A Delsarte–Yudin test of the axes through an eigenspace embedding of the polar graph of O⁻(8, 2) as a ground state of 1/r⁴ on ℝP³³

N = 119 undirected axes in ℝ³⁴ act as classical particles. Two at an angle θ have the distance r = sin θ. The energy E sums 1/r⁴ over all 7021 pairs, and E₀ is its minimum. The candidate is the axes through the vertices of the polar graph of O⁻(8, 2), which is distance-regular with intersection array {54, 32; 1, 27}, projected on the eigenspace −9 of its adjacency matrix and normalized.

Bounds are rounded outwards (lower ones down, upper ones up). Unlike other decimals, differences from a bound (also as percentages) use its printed value.

A vertex has 54, 64 others at graph distances 1, 2. The eigenvalue equation for the inner products t_i at distance i reads 54t₁ = −9, 1 + 21t₁ + 32t₂ = −9t₁, so they are −1/6, 1/8. Their squares sum to 7/2 over all vertices, which confirms the dimension 119/(7/2) = 34. For axes these inner products are squared.

With t = cos²θ, a pair has f(t) = 1/(1 − t)². The zonal polynomials of ℝP³³ are P₁ = (34t − 1)/33, P₂ = (456t² − 72t + 1)/385, P₃ = (4256t³ − 1520t² + 114t − 1)/2849, … Decimals are calculated from unrounded values, and then rounded.
t | partners n | f | P₁ | P₂ | P₃
1/64 | 64 | 4096/3969 | −5/352 | −1/28160 | 499/3334144
1/36 | 54 | 1296/1225 | −1/594 | −1/594 | 113/296703
So E/N = ½ Σ n f = 6111152/99225. The candidate's structure factors S_k = 1 + Σ n P_k are S₁ = 0, S₂ = 399/440, S₃ = 1.0301, so it's a 1-design. Any configuration's S_k are sums of squares, and for h = Σ c_k P_k,
2E/N = 119c₀ − h(1) + Σ n (f − h) + Σ_(k≥1) c_k S_k.
A bound needs h ≤ f and c₁, c₂, … ≥ 0.

Interpolating f at its own 1/64, 1/64, 1/36, 1/36 gives Newton coefficients 4096/3969, 524288/250047, 3.2484769, 4.4642969, and h = 1.0675844 + 2.5271052 P₁ + 3.8663381 P₂ + 2.9884356 P₃. It proves E₀/N ≥ 58.296, and misses the candidate by (c₂S₂ + c₃S₃)/2 ≈ 3.29.

With S₁ = 0 the 118 partners have the mean t = 5/236, so Jensen's inequality suggests a tangent nearby. At t = 1/47, f = 2209/2116 and f′ = 103823/48668, so the tangent is h = 1.0613055 + 2.070547 P₁. The slack f − h = (2209/48668)(t − 1/47)²(70 − 47t)/(1 − t)² is nonnegative on [0, 1). Hence E₀/N ≥ (119c₀ − h(1))/2 ≈ (119 × 1.0613055 − 6627/2116)/2, and
61.58175 ≤ E₀/N ≤ 61.58884.

These bounds differ by 0.00709, which is 0.50% of the 1.41 saved over random positions. Of the slack, 46.8% comes from t = 1/64 and 53.2% from t = 1/36. The best of 10 numerical descents stops 0.0068 per particle above the candidate, so its optimality is left open here.